Two-mode Dicke model of 5 + 5 qubits with a direct dipole coupling

Qubits with Pauli matrices X, Y, Z form groups of N = 5 and 5, and Σₛ sums over group s. They couple to two untruncated modes through q = a + a†, q′ = b + b† and yₛ = ΣₛXᵢ/√Nₛ. In units of a's quantum,
H = a†a + 2.25b†b + 0.25Σ₁Zᵢ + 2Σ₂Zᵢ + 0.6qy₁ + 0.4qy₂ − 0.5q′y₁ + 0.5q′y₂ − 0.25y₁y₂.
Enclose the ground energy E over all spin sectors, and ⟨q²⟩.

Bounds are rounded outwards (lower ones down, upper ones up), and product states' energies are rounded up. Gaps come from the printed numbers.

With |A|² = A†A, a†a = |a − a†|²/4 + q²/4 − 1/2, so the commuting coordinates x = (q, q′, y₁, y₂) have the potential xᵀKx/4, with K = [1, 0, 1.2, 0.8; 0, 2.25, −1, 1; 1.2, −1, 0, −0.5; 0.8, 1, −0.5, 0]. The qubits' splittings are Δ = 0.5, 4. If each group were an oscillator (Holstein–Primakoff), the squared frequencies would be the eigenvalues of diag(1, 2.25, 0.5, 4)(K + diag(0, 0, 0.5, 4)), so z⁴ − 22.3125z³ + 93.673125z² − 46.924375z − 51.31125 = 0 and z ≈ −0.510, 1.30, 4.56, 17.0. A negative root means that ⟨X⟩ = 0 is unstable at large N, so there is no estimate. A product state with ⟨X⟩ = 0.974, 0.316, and each mode in its best Gaussian state, gives E ≤ −12.9222. Ritz's method on 17856 permutation-symmetric states about ⟨X⟩ = 0 gives E ≤ −13.0006, a gain of C ≈ 0.0784.

From below, subtract |A|²/4 for one operator A on each mode and each qubit, as if the ground state were a Gaussian in x.
For a: A = (a − a†) + 0.931q − 0.029q′ + 1.305y₁ + 0.174y₂. Its commutator leaves (0.931 − 1)/2 = −0.0345.
For b: A = 1.5(b − b†) − 0.044q + 1.466q′ − 0.587y₁ + 0.253y₂. Its commutator leaves (2.199 − 2.25)/2 = −0.0255.
For a qubit of group 1: A = −icY + 1.488(X − y₁/√5) + (0.168q − 0.05q′ + 0.292y₁ − 0.02y₂)/√5. Its own X has the weight 1.488 + (0.292 − 1.488)/5 = 1.2488, so c = 0.5/1.2488 ≈ 0.40038 makes the commutator supply 0.25Z. In the sum over the group, Σ(X − y/√N)² = N − y² and its cross terms cancel, so the group costs 5(c² + 1.488²)/4 ≤ 2.9681.
For a qubit of group 2: A = −icY + 2.062(X − y₂/√5) + (0.32q + 0.31q′ − 0.281y₁ + 2.038y₂)/√5. Its own X has the weight 2.062 + (2.038 − 2.062)/5 = 2.0572, so c = 4/2.0572 ≈ 1.9444, and the cost is 5(c² + 2.062²)/4 ≤ 10.0407.
Let W's rows be the linear forms in x that end each A. What is left of K is
K + diag(0, 0, 1.488², 2.062²) − WᵀW = [0.000679, 0.000703, 0.000081, 0.000338; 0.000703, 0.001403, 0.000097, 0.001368; 0.000081, 0.000097, 0.002325, −0.000041; 0.000338, 0.001368, −0.000041, 0.003715].
That is positive semidefinite, with the nonzero pivots 6.8e-4, 6.8e-4, 0.0023, 0.0020, so E ≥ −0.0345 − 0.0255 − 2.9681 − 10.0407 = −13.0688.

With more digits, and with parts of W left out:
restriction | lower bound | gap/C | time
no x in the modes' A (adiabatic) | −14.548 | 20 | 10 ms
W diagonal | −15.024 | 26 | 10 ms
no q or q′ in the qubits' A | −13.261 | 3.3 | 10 ms
no y in the modes' A | −13.551 | 7.0 | 10 ms
no restriction | −13.0635 | 0.80 | 10 ms

Re-optimized squares give H + 0.05q² ≥ −12.6201 and H − 0.05q² ≥ −13.7722. Subtracting E ≤ −13.0006 and dividing shows 7.61 ≤ ⟨q²⟩ ≤ 15.432 in the ground state, where a's vacuum has 1.

With one thing changed, and C taken afresh in each row:
change | product state's ⟨X⟩ | its energy | oscillator estimate | E | gap/C
mode–qubit couplings × 0.25 | 0, 0 | −11.25000 | −11.29537 | [−11.29417, −11.29400] | 0.0039
× 0.5 | 0.499, 0.084 | −11.2628 | unstable | [−11.4255, −11.4172] | 0.054
× 0.75 | 0.915, 0.208 | −11.803 | unstable | [−11.955, −11.887] | 0.81
× 1.5 | 0.995, 0.621 | −16.950 | unstable | [−17.121, −17.046] | 0.78
× 2 | 0.999, 0.84 | −24.086 | unstable | [−24.264, −24.145] | 2.0
each N × 4 | 0.974, 0.316 | −51.688 | unstable | [−51.819, −51.765] | 0.70
each N × 20 | 0.974, 0.316 | −258.444 | unstable | [−258.572, −258.521] | 0.66